Stark shift of azetidine at 100 kV/cm

Treat azetidine (SMILES C1CNC1), in one puckered conformation, as a rigid rotor with principal axes a, b and c, ignoring nuclear spin and any torsion or inversion (whose tunnelling can average away a component of a real dipole). Its calculated dipole (B3LYP/def2-SVPD) is 0.4 D along the a axis and 1.19 D along the c axis. With no angular momentum about the field, a state is a function of the field's direction n = (x, y, z) in the frame (a, b, c). In GHz, with its rounded rotational constants, a coupling of 0.5034 per D·kV/cm and L = −i n×∇ on the unit sphere,

H = 11.45 L_x² + 11.42 L_y² + 6.593 L_z² − 20.1x − 59.9z.

Bound its lowest eigenvalue E, and how well 100 kV/cm orients the dipole. All claims are about this model, not about experiment.

Bounds, including derived ones and any figure marked "at least", are rounded outwards (lower ones down, upper ones up), and the field term's minimum is rounded down. Gaps and percentages come from the printed bounds.

The field term alone gives E ≥ −63.1825. To use the kinetic energy, take Barta's bound E ≥ min Hψ/ψ with ψ = exp(k·n). The linear part of this local energy is (18.013k_x − 20.1)x + (22.87k_z − 59.9)z, when k_y = 0, and the rest is −11.45(n×k)_x² − 11.42(n×k)_y² − 6.593(n×k)_z². Cancelling the linear part, with k ≈ (1.12, 0, 2.62), proves E ≥ −92.6, worse than before. The better choice k = (0.493, 0, 1.31) has

Hψ/ψ ≈ −11.22x − 29.94z − 19.598x² + 14.751xz − 21.252y² − 2.776z².

Add 22.41(x² + y² + z² − 1), which is zero, and complete the squares:

2.812(x + 2.623z − 1.995)² + 1.158y² + 0.291(z − 0.8844)² − 33.828.

Done in exact fractions, this gives E ≥ −33.83.

From above, k = (0.6, 0, 1.54) has |⟨n⟩| = coth 2|k| − 1/(2|k|) = 0.700169, with |k| = 1.65276, and energy (0.700169/1.65276)(9.0065·0.6² + 11.435·1.54² − 20.1·0.6 − 59.9·1.54). Hence E ≤ −31.32.

For a convergent ladder, keep the spherical harmonics up to J, and within the rest replace the field term by its minimum, about −63.1825. That lowers H and leaves only shell J + 1 coupled; higher shells lie above 6.593(J + 2)(J + 3) − 63.1825. At J = 0 the coupled levels solve E = −20.1²/[3(−45.17 − E)] − 59.9²/[3(−40.31 − E)], the rest of shell 1 lies at −45.14, and the bound is the least of all these.

J | lower | Ritz (upper) | gap/|E| | time
0 | −63 | 0 | 200% | 5 ms
1 | −39 | −26 | 41% | 5 ms
2 | −31.70 | −31.19 | 1.6% | 7 ms
3 | −31.498 | −31.487 | 0.035% | 8 ms
4 | −31.49540 | −31.49528 | 0.00038% | 7 ms
5 | −31.495378 | −31.495376 | 6.4×10⁻⁶% | 9 ms

So the exponentials miss E by 7.4% from below and 0.56% from above, and the ladder passes them at J = 2 and J = 3. Second-order perturbation theory, −(20.1²/18.013 + 59.9²/22.87)/3 = −59.8, is too low by at least 28. Harmonic libration about the field, with quanta 37.21 and 37.99, gives half their sum less 63.1825, or −25.58, too high by at least 5.9. Taken alone, the dipole along a gives [−6.0607, −6.0606] and the dipole along c gives [−28.913, −28.912]; their sum is too low by at least 3.4.

E is concave in the field, and its slope against the relative field is −√(20.1² + 59.9²)⟨cos⟩, for the angle between dipole and field. At 99 and 101 kV/cm it is at least −31.05407 and −31.93768, against at most −31.49537 midway. So (−31.05407 + 31.49537)/0.01 ≤ √(20.1² + 59.9²)⟨cos⟩ ≤ (−31.49537 + 31.93768)/0.01, and for azetidine ⟨cos⟩ lies in [0.6984, 0.7001]. The last Ritz state has ⟨n⟩ = (0.25, 0, 0.654), uncertified, for a dipole along (0.318, 0, 0.948). The next eigenvalue of this H, 18.013 above E without a field, lies in [2.594736, 2.594744] by the last row's matrices, which is 34.0901 to 34.0902 above it.

Gaps and ratios use the printed bounds unless stated. Intermediate decimals and uncertified values are each rounded from full precision. The comparisons with E use the table's best bounds, which are tighter than the worked exponentials'.